Boundary terms in a cluster bound for the Hubbard model on the frustrated diamond chain at n = 1

Spin-½ electrons move on an infinite one-dimensional lattice with sites A, B and C in each cell. Each cell's bonds, with the far end's cell offset in brackets, are of two types:
  α (sides): A–B, A–C, B–A(1), C–A(1), with t = 1
  β (short diagonals): B–C, with t = 0.8
Coordination numbers are 4 for A, and 3 for B and C.

  H = −Σ_bonds t T_ij + Σ_sites U d_i,

with T_ij = Σ_σ (c†_iσ c_jσ + h.c.), n_i = n_i↑ + n_i↓ and d_i = n_i↑ n_i↓. Here U = 4. There is n = 1 electron per site, and e is the ground-state energy per site.

Take the cluster A0 B0 C0 A1 B1, with sites numbered 1 to 5 in that order. Sites are named by position, so B1 is site B of cell 1. Which equalities between the means of equivalent operators raise its lower bound on e most, starting from equal weights?

Bounds are rounded outwards (lower ones down, upper ones up). Gaps and percentages come from the printed numbers.

Averaging a ground state over the lattice's symmetries keeps its energy and gives equivalent terms equal means. The equivalent sites are B ~ C. So if a cluster operator h has the same total coefficient, for each type of term, as one cell of H − μ Σ n_i, then 3e − 3μ = ⟨h⟩, which is at least the lowest level λ of h over all sectors of particle number and Sᶻ. Each bound has its own best μ, and a cluster's means refer to a mixture of the lowest states of h with the right density. The cluster has the bonds α 12 13 24 34 45, β 23. Equal weights give
  h = −0.8(T_12 + T_13 + T_23 + T_24 + T_34 + T_45) + 2(d_1 + d_4) + (8/3)(d_2 + d_3 + d_5) − μ[0.5(n_1 + n_4) + (2/3)(n_2 + n_3 + n_5)],
and e ≥ −0.8577 at μ ≈ 2.27. The largest sector has 100 states. Some of the means that should agree are (uncertified)
  d_1 0.086, d_4 0.128;
  d_2 0.135, d_3 0.135, d_5 0.096;
  T_12 1.036, T_13 1.036, T_24 0.662, T_34 0.662, T_45 1.398;
  n_1 0.896, n_4 0.965;
  n_2 1.055, n_3 1.055, n_5 0.994.

Upper bounds come from trial states. Uncorrelated sites, filled at random so as to minimize just the on-site terms, have energy 0. A Hartree–Fock state (local spins up to 0.41, a net spin of 0.17 per site) gives e ≤ −0.5718. Matrix-product states of bond dimension 16, 40 and 100 give e ≤ −0.6235, −0.6249 and −0.6263. A gap is the distance from a lower bound to −0.6263, relative to the energy 0.6263 gained over the uncorrelated sites.

If operators F and G are equivalent in the lattice, a multiple of F − G may be added to h, and the best one forces ⟨F⟩ = ⟨G⟩. We write S_i for the spin at i, X_ij = Σ_σ (c†_iσ c_jσ + h.c.) n_i,−σ and Y_ij = Σ_σ (c†_iσ c_jσ + h.c.)(n_i,−σ − n_j,−σ)². For the five types of operator whose means disagree most, among simple ones on up to three orbitals, imposing just the most violated relation gives
  n_2 T_45 − n_5 T_24, with mean 0.815: e ≥ −0.8371;
  n_3 T_45 − n_5 T_34, with mean 0.815: e ≥ −0.8371;
  Y_45 − Y_34, with mean 0.789: e ≥ −0.8365;
  T_45 − T_24, with mean 0.736: e ≥ −0.8378;
  n_4 T_13 − n_1 T_24, with mean 0.400: e ≥ −0.8550.
Each step below makes such trials and keeps the best, reoptimizing all coefficients. An arrow is a translation, and ~ another symmetry.
step | F | G | their sites | ⟨F⟩, ⟨G⟩ before | both after | lower bound | its rise as a share of the starting gap
1 | Y_45 | Y_34 | A1 B1 ~ C0 A1 | 1.264, 0.475 | 0.927 | −0.8365 | 9.2%
2 | n_2 T_45 | n_5 T_24 | B0 A1 B1 ~ B1 B0 A1 | 1.086, 0.447 | 0.903 | −0.8197 | 7.3%
3 | n_5 d_3 | n_3 d_5 | B1 C0 ~ C0 B1 | 0.136, 0.052 | 0.106 | −0.8076 | 5.2%
4 | X_54 | X_31 | B1 A1 ~ C0 A0 | 0.603, 0.348 | 0.480 | −0.7998 | 3.4%
5 | n_1 S_2·S_4 | n_4 S_1·S_3 | A0 B0 A1 ~ A1 A0 C0 | −0.227, −0.305 | −0.242 | −0.7969 | 1.3%
6 | X_45 | X_13 | A1 B1 ~ A0 C0 | 0.444, 0.335 | 0.411 | −0.7958 | 0.5%
7 | n_1 S_3·S_4 | n_4 S_1·S_2 | A0 C0 A1 ~ A1 A0 B0 | −0.252, −0.314 | −0.262 | −0.7937 | 0.9%
8 | X_45 | X_42 | A1 B1 ~ A1 B0 | 0.410, 0.354 | 0.392 | −0.7924 | 0.6%
9 | n_5 | n_3 | B1 ~ C0 | 1.051, 1.008 | 1.027 | −0.7894 | 1.3%
10 | n_3 T_45 | n_5 T_34 | C0 A1 B1 ~ B1 C0 A1 | 0.964, 0.848 | 0.922 | −0.7824 | 3.0%
11 | n_3 T_24 | n_2 T_13 | C0 B0 A1 ~ B0 A0 C0 | 0.885, 0.789 | 0.847 | −0.7790 | 1.5%
12 | X_14 | X_41 | A0 A1 ~ A1 A0 | 0.070, 0.033 | 0.046 | −0.7770 | 0.9%

At step 3 the largest mismatch, 0.104 between n_3 T_12 and n_2 T_13, would have gained 0.0001, against 0.0121 for the one kept. Steps 1, 2, 3, 4, 5, 6, 7, 8, 10, 11 and 12 bring in operators that h did not contain. Rounded to three decimals, the final certificate, at μ = 2.124, adds to h
  −0.169(Y_45 − Y_34) + 0.198(n_2 T_45 − n_5 T_24) + 2.198(n_5 d_3 − n_3 d_5) − 0.002(X_54 − X_31) + 0.354(n_1 S_2·S_4 − n_4 S_1·S_3) − 0.083(X_45 − X_13) + 0.236(n_1 S_3·S_4 − n_4 S_1·S_2) + 0.135(X_45 − X_42) + 1.336(n_5 − n_3) + 0.4(n_3 T_45 − n_5 T_34) + 0.18(n_3 T_24 − n_2 T_13) + 0.339(X_14 − X_41).
With 0, 1, 2, … electrons the lowest levels are about 0.00, −3.96, −7.11, −8.10, −8.702, −8.703, −8.704, −8.41, −6.87, −4.31, −0.74. The proved minimum gives e ≥ [−8.7037 + 2.124 × 3]/3 ≥ −0.7773. A separate certificate, not shown, has less rounded coefficients, and its own minimum over all particle numbers gives −0.7770.

Optimizing the weights of H's terms imposes 10 relations and gives −0.7693. Whole families, with P_ij = c†_i↑ c†_i↓ c_j↓ c_j↑ + h.c., S_ij = ½ c†_i σ c_j + h.c. (σ being the Pauli matrices) and R_kij = c†_k↑ c†_k↓ (c_i↓ c_j↑ + c_j↓ c_i↑) + h.c., add to that:
family | more relations | lower bound | share of that gap closed
+ Y_ij | 4 | −0.7615 | 5.5%
+ n_k S_i·S_j | 10 | −0.7665 | 2.0%
+ S_i·S_j | 4 | −0.7671 | 1.5%
+ S_k·S_ij | 10 | −0.7676 | 1.2%
+ d_k S_i·S_j | 10 | −0.7683 | 0.7%
+ n_i d_j | 12 | −0.7685 | 0.6%
+ X_ij | 12 | −0.7686 | 0.5%
+ R_kij | 10 | −0.7688 | 0.3%
+ P_ij | 4 | −0.7689 | 0.3%
+ n_k T_ij | 10 | −0.7689 | 0.3%
+ n_i n_j | 4 | −0.7691 | 0.1%
+ d_k T_ij | 10 | −0.7691 | 0.1%
+ the families on up to two orbitals together | 44 | −0.7592 | 7.1%
+ the families on up to three orbitals together | 106 | −0.7543 | 10%
The first eight families' largest mismatches at the optimized weights are Y_13 0.769 against Y_45 0.682; n_2 S_4·S_5 −0.241 against n_5 S_2·S_4 −0.305; S_4·S_5 −0.239 against S_1·S_2 −0.307; S_1·S_23 0.044 against S_4·S_23 −0.008; d_3 S_4·S_5 −0.021 against d_5 S_3·S_4 −0.026; n_4 d_5 0.072 against n_1 d_2 0.063; X_34 0.466 against X_54 0.422; R_123 0.158 against R_423 0.149.
The families n_k n_i n_j and d_i d_j, with six relations in all, gain next to nothing alone and have no row. The last row took 21 s from a warm start, and the twelve chosen relations reach 78% of its gain over their starting point.

The gap 0.1280 of the best bound splits among the terms of H by the difference of their uncertified means:
term | coefficient per site | mean in the bound | in the best trial state | part of the gap
d_i on A | 4/3 | 0.0963 | 0.1145 | 0.024
d_i on B and C | 8/3 | 0.1156 | 0.1024 | −0.035
T_ij on α bonds | −4/3 | 0.8652 | 0.7077 | 0.210
T_ij on β bonds | −4/15 | 0.1397 | 0.4069 | −0.071

Result: −0.7543 ≤ e ≤ −0.6263, a gap of 20%. The lower bound comes from adding the families on up to three orbitals together, by a separate certificate that is not shown. The best mean-field energy found, −0.5718, is too high by 0.0545 to 0.1825.